Moment bounds for ions of spin 1/2 and 1 joined by two ligands at 100°

The cluster has seven orbitals and 11 electrons, with model parameters in eV:
- ion A: orbital d₁ at ε = 1; U = 4
- ligands L and M: orbitals x and y at ε = −8; U = 4, J = 0.8
- ion B: orbitals d₁ and d₂ at ε = −1.4; U = 4, J = 0.8
Each atom has Σ εᵢnᵢ + U Σ nᵢ↑nᵢ↓, plus Kanamori's (U − 5J/2)nᵢnⱼ − 2J Sᵢ·Sⱼ + J(c†ᵢ↑c†ᵢ↓cⱼ↓cⱼ↑ + h.c.) for each pair of its orbitals. The hopping −t Σσ (c†ᵢσ cⱼσ + h.c.) has t = 0.46 for A(d₁)–L(x) and A(d₁)–M(x); t = −0.46 for B(d₁)–L(x) and B(d₁)–M(x); t = 0.39 for A(d₁)–L(y), B(d₁)–L(y), A(d₁)–M(y) and B(d₁)–M(y); t = −0.1 for A(d₁)–B(d₁).

E(S) is this finite model's lowest energy with total spin S, measured from −32.2 eV, the rounded minimum without hopping. Do high-degree operators on single atoms or bilinears between atoms give the better lower bound?

Bounds are rounded outwards (lower ones down, upper ones up). Gaps and percentages come from the printed numbers, and those marked ≤ are rounded up.

Writing n(s) for n electrons with spin s, the interacting atoms have these lowest energies at and near their fillings:
- A: 0(0) at 0; 1(1/2) at 1; 2(0) at 6
- L and M: 2(0) at −12.8; 2(1) at −14.4; 3(1/2) at −16; 4(0) at −16
- B: 1(1/2) at −1.4; 2(0) at 0.4; 2(1) at −1.2; 3(1/2) at 3.8

Without hopping, a lowest state has 1(1/2) on A, 4(0) on L, 4(0) on M and 2(1) on B, at 1 − 16 − 16 − 1.2. With it, numerical eigenvectors give E(1/2) ≤ −0.28594 and E(3/2) ≤ −0.28318. For certified lower bounds we minimize ⟨H⟩ over symmetric moments that make ⟨X†Y⟩ positive semidefinite for X and Y in one list for the whole cluster, in a state annihilated by Σnᵢ − 11, by the total Sᶻ − S and S⁺, and by operators that lead to an impossible sector. The list always has 1, c, c† and the bilinears within each atom.

One route adds the bilinears between atoms, which gives the D, Q and G conditions. The other makes each interacting atom's density matrix positive, and adds the spin-½ parts of its cubic operators c†cc and quintic ones c†c†ccc, with adjoints, in which just one orbital, a hopping one, appears an odd number of times. For example, with L's orbitals numbered in order, the commutator of c₁↑ with that atom's energy is −8c₁↑ + 4n₁↓c₁↑ + 1.6n₂↑c₁↑ + 2.4n₂↓c₁↑ − 0.8S⁻₂c₁↓ + 0.8c†₁↓c₂↓c₂↑. Spin dressing adds Sᶻc↑ + S⁻c↓, with an ion's spin and another atom's hopping electron.

constraints | moments for each S | seconds | E(1/2) ≥ | E(3/2) ≥ | gap/|E(1/2)|
atomic density matrices | 179, 179 | 0.4 | −0.402 | −0.28368 | 41%
those + cubic | 433, 433 | 1 | −0.2930 | −0.28319 | 2.5%
those + cubic + quintic | 937, 937 | 4.1 | −0.2928 | −0.28319 | 2.4%
DQG | 595, 595 | 1.4 | −0.28595 | −0.28319 | ≤0.01%
DQG + atomic density matrices | 607, 607 | 2.7 | −0.28595 | −0.28319 | ≤0.01%
both routes | 1271, 1271 | 16 | −0.28595 | −0.28319 | ≤0.01%
both + spin dressing | 1621, 1621 | 28 | −0.28595 | −0.28319 | ≤0.01%

For the doublet, which hopping takes down to −0.286 eV, DQG ends within 0.01 meV, while the atomic route leaves 6.86 meV. The trial states put the quartet 2.76 meV above the doublet, and the table proves at least 2.75 meV. These are some uncertified optimal moments for S = 1/2, each rounded on its own, where a hop is Σσ (c†c + h.c.).

mean of | first row | with cubic | DQG | last row | trial state, symmetrized
electrons in A(d₁) | 1.000 | 1.011 | 1.026 | 1.026 | 1.026
electrons in L(x) | 1.996 | 1.984 | 1.986 | 1.986 | 1.986
electrons in L(y) | 1.979 | 1.988 | 1.988 | 1.988 | 1.988
electrons in B(d₁) | 1.000 | 1.016 | 1.026 | 1.026 | 1.026
electrons in B(d₂) | 1.051 | 1.028 | 1.000 | 1.000 | 1.000
spin squared on A | 0.750 | 0.741 | 0.730 | 0.730 | 0.730
spin squared on B | 1.933 | 1.942 | 1.966 | 1.966 | 1.966
hop A(d₁)–L(x) | 0.049 | 0.170 | 0.163 | 0.163 | 0.163
hop A(d₁)–L(y) | 0.271 | 0.163 | 0.156 | 0.156 | 0.156
hop A(d₁)–B(d₁) | −1.482 | −0.139 | −0.103 | −0.103 | −0.103
hop L(x)–B(d₁) | −0.048 | −0.167 | −0.163 | −0.163 | −0.163
spin product of A and B | −0.945 | −0.944 | −0.960 | −0.960 | −0.960

Scaling every hopping changes the comparison as follows, leaving out S = 3/2 (within 1 meV throughout).

S | factor | E(S) ≤ | with cubic | gap | DQG | gap
1/2 | 0.25 | −0.018521 | −0.01867 | 0.80% | −0.018523 | ≤0.02%
1/2 | 0.5 | −0.073452 | −0.07444 | 1.3% | −0.073453 | ≤0.01%
1/2 | 2 | −1.05243 | −1.1258 | 7.0% | −1.05244 | ≤0.01%
1/2 | 4 | −3.64998 | −4.000 | 9.6% | −3.65028 | ≤0.01%